A bulk donor with uniaxial chiral spin–orbit coupling, in a Zeeman field

In effective atomic units, H = ½p² + 0.6(σ_xp_x + σ_yp_y) + σ_zp_z − 0.2σ_z − 1/r, with Pauli matrices σ. Enclose E, the second level with J_z = L_z + σ_z/2 = 1/2, in the 3D continuum.

Bounds are rounded outwards (lower ones down, upper ones up). Gaps and percentages come from the printed numbers.

Without the attraction, H₀ has the lowest band ½p² − √((0.6p_x)² + (0.6p_y)² + (p_z − 0.2)²). At its minimum the spin lies along the field, and the energy is E₀ = −1²/2 − 0.2 = −0.7.

Giving 0.165p² to the attraction puts its second level in this sector, n = 2, at −0.125/0.33. Then the band of H₀ − 0.165p² starts at −1²/1.34 − 0.2 = −317/335. Together, E ≥ −1.3251.

To prove E ≥ ε, show that H − ε has at most one negative eigenvalue. For a share t of the kinetic energy, write H − ε = [t(p² + λ²)/2 − 1/r] + W. The bracket is diagonal in the Sturmians, which are Coulomb functions with the common exponent λ and ⟨1/r⟩ = 1, here times i^ℓ. Its entries are tλn − 1, with n = radial nodes + ℓ + 1, so only the first few are negative. If W ≥ 0, then W ≥ WP(PWP)⁻¹PW for any projector P (Aronszajn), and with P on a few Sturmians that leaves a finite matrix.

Now P takes all Sturmians with n ≤ N. The upper bound is Rayleigh–Ritz's in the same shells, with its own λ, and both are checked in interval arithmetic.
N | functions | λ | t | lower | upper | gap/binding | seconds, given λ
2 | 4 | 1.5 | 0.25 | −1.15 | −0.32 | 5.1 | 0.009
3 | 9 | 1.2 | 0.24 | −1.05 | −0.64 | 2.5 | 0.009
5 | 25 | 1.2 | 0.17 | −0.925 | −0.794 | 0.80 | 0.01
7 | 49 | 1.2 | 0.14 | −0.883 | −0.845 | 0.23 | 0.01
10 | 100 | 1.2 | 0.127 | −0.8655 | −0.8611 | 0.027 | 0.03
14 | 196 | 1.2 | 0.126 | −0.863196 | −0.863059 | 8.4e-4 | 0.08
20 | 400 | 1.2 | 0.126 | −0.86312988 | −0.86312939 | 3.0e-6 | 0.4
25 | 625 | 1.2 | 0.12 | −0.8631296633 | −0.8631296591 | 2.6e-8 | 0.5
The binding energy obeys 0.1631296591 ≤ E₀ − E ≤ 0.1631296633, and relative gaps use its lower end. The earlier lower bound falls short of the best upper one by 283% (shared kinetic energy).

Keeping only the lowest angular momenta, at N = 14 and the same λ, with t searched afresh:
max ℓ | its weight in ψ at N = 25 (uncertified) | lower | upper
0 | 0.0760 | −1.37 | −0.32
1 | 0.0870 | −1.14 | −0.67
2 | 0.1978 | −1.00 | −0.774
3 | 0.2328 | −0.940 | −0.814
4 | 0.1850 | −0.911 | −0.830

The best Ritz function's moments (uncertified) are ⟨1/r⟩ ≈ 0.333, ⟨r⟩ ≈ 4.36, ⟨σ_xp_x + σ_yp_y⟩ ≈ −0.170, ⟨σ_zp_z⟩ ≈ −0.922 and ⟨σ_z⟩ ≈ 0.923.

Other levels, bounded the same way:
sector | level | lower | upper | level − E ≥ | ≤
J_z = −1/2 | 1 | −0.98743 | −0.98741 | −0.12431 | −0.12428
J_z = 3/2 | 1 | −0.86415 | −0.86414 | −0.00103 | −0.00101
J_z = −3/2 | 1 | −0.77695 | −0.77675 | 0.08617 | 0.08638
J_z = 1/2 | 1 | −1.29706 | −1.29705 | −0.43394 | −0.43392

Varying a factor on the coupling:
factor | E₀ | binding at least | at most
0.3 | −0.245 | 0.13246 | 0.13247
0.7 | −0.445 | 0.15284 | 0.15285
1 | −0.7 | 0.16312 | 0.16313
1.4 | −1.18 | 0.16876 | 0.16884